Delsarte–Yudin bounds for 42 particles on a circle with the harmonic contact repulsion max(0, 1 − r/1.1)²

N = 42 classical particles lie on the unit circle in ℝ², and r is the chord between two. The energy E sums max(0, 1 − r/1.1)² over all 861 pairs, and E₀ is its minimum. Particles may coincide.

Bounds are rounded outwards (lower ones down, upper ones up). Gaps and the slack on the trial come from the printed bounds, and shares of the slack are rounded so that they add up.

Write max(0, 1 − r/1.1)² as f(t), with t = x·y = 1 − r²/2. For a pair at the angle θ put P_k(t) = cos kθ. By the addition theorem, each structure factor S_k = 1 + (1/21) Σ_pairs P_k(t) is a sum of squares. For h = Σ c_k P_k,
E = 882 c₀ − 21 h(1) + Σ_pairs (f − h) + 21 Σ_(k≥1) c_k S_k,
so E₀ ≥ 882 c₀ − 21 h(1) if h ≤ f and c₁, c₂, … ≥ 0. Numerically f = 0.119 + 0.222 P₁ + 0.183 P₂ + 0.133 P₃ + 0.0853 P₄ + 0.0505 P₅ + 0.0306 P₆ + 0.0216 P₇ + 0.0178 P₈ + … No coefficient with 1 ≤ k ≤ 20 is below −10⁻⁵.

Linear programs find h, and interval arithmetic proves h ≤ f. The dual optimum (uncertified) gives a particle w partners at each contact point t, and its first negative S_k shows the least degree worth trying next. Up to degree 1 nothing beats h = 0 noticeably.
degree | t (w) with w ≥ 0.01 | f(t) | lower bound | next S_k ≤ −0.002 (k ≤ 42) | seconds
2 | −1 (13.9), 0.475 (27.1) | 0, 0.005 | 2.6 | S₃ = −40 | 0.07
3 | −0.711 (20.8), 0.685 (20.2) | 0, 0.078 | 32.8 | S₄ = −40 | 0.1
4 | −1 (8.4), −0.316 (16.7), 0.79 (16) | 0, 0, 0.169 | 56.6 | S₅ = −40 | 0.1
5 | −0.867 (13.9), −0.009 (13.9), 0.849 (13.2) | 0, 0, 0.25 | 69.5 | S₆ = −40 | 0.1
7 | −0.926 (10.3), −0.409 (9.9), 0.101 (2.3), 0.413 (9), 0.913 (9.5) | 0, 0, 0, 0.0002, 0.385 | 77.13 | S₈ = −35 | 0.09
9 | −0.951 (8.4), −0.59 (8.4), −0.006 (8.3), 0.578 (8.3), 0.94 (7.6) | 0, 0, 0, 0.027, 0.469 | 79.75 | S₁₀ = −39 | 0.1
12 | −1 (3.2), …, 0.181 (3.1), 0.419 (4.8), 0.754 (6), 0.963 (5.6) | 0, …, 0, 0.0004, 0.131, 0.567 | 82.71 | S₁₃ = −31 | 0.2
42 | −1 (0.89), …, 0.842 (1.7), 0.906 (1.8), 0.957 (1.9), 0.989 (2) | 0, …, 0.239, 0.367, 0.538, 0.749 | 84.5559 | – | 0.4

The best of 300 descents has, numerically, the same distances around every particle, with t from −1 to 0.989. Its S_k start 0, 0, 0, 0, 0, 0, 0, 0. Its verified energy gives 84.5559 ≤ E₀ ≤ 84.5725. Random positions average 102.12, so the correlation energy (the amount that the upper bound saves) is 17.55. Relative to the correlation energy, the gap is 467% at degree 2, 295% at 3, 159% at 4, 86% at 5, 42% at 7, 27% at 9, 11% at 12 and 0.095% at 42.

A short certificate is exactly
h = 0.10819 + 0.2054 P₁ + 0.1685 P₂ + 0.1189 P₃ + 0.0718 P₄ + 0.0375 P₅ + 0.0185 P₆ + 0.0104 P₇ + 0.007 P₈ + 0.0039 P₉,
with h ≤ f proved on 29 subintervals. It has h(1) = 0.75009 against f(1) = 1, so E₀ ≥ 79.67. Its slack on the trial is 4.90. From unrounded values, the S_k supply under 0.1% of that. The table shares out the rest, assigning the trial's pairs to the nearest local minimum of f − h.
t | P₁, P₂, P₃, P₄, P₅, P₆, P₇, P₈, P₉ | f | h | pairs | share of slack
−0.952 | −0.952, 0.813, −0.595, 0.321, −0.015, −0.291, 0.57, −0.794, 0.942 | 0 | −0.00009 | 189 | 5.0%
−0.587 | −0.587, −0.311, 0.952, −0.807, −0.005, 0.812, −0.949, 0.302, 0.595 | 0 | −0.00009 | 168 | 5.0%
−0.006 | −0.006, −1, 0.018, 1, −0.03, −0.999, 0.042, 0.999, −0.054 | 0 | −0.00001 | 168 | 9.0%
0.58 | 0.58, −0.327, −0.96, −0.786, 0.048, 0.841, 0.928, 0.235, −0.655 | 0.02782 | 0.02778 | 168 | 13.5%
0.94 | 0.94, 0.767, 0.502, 0.177, −0.169, −0.495, −0.762, −0.937, −1 | 0.46934 | 0.46910 | 168 | 67.5%

The same h gives E₀ ≥ 0.054095N² − 0.375045N for every N.
N | lower | upper
40 | 71.55 | 75.84
41 | 75.55 | 80.15
42 | 79.67 | 84.5725
43 | 83.89 | 89.11
44 | 88.22 | 93.76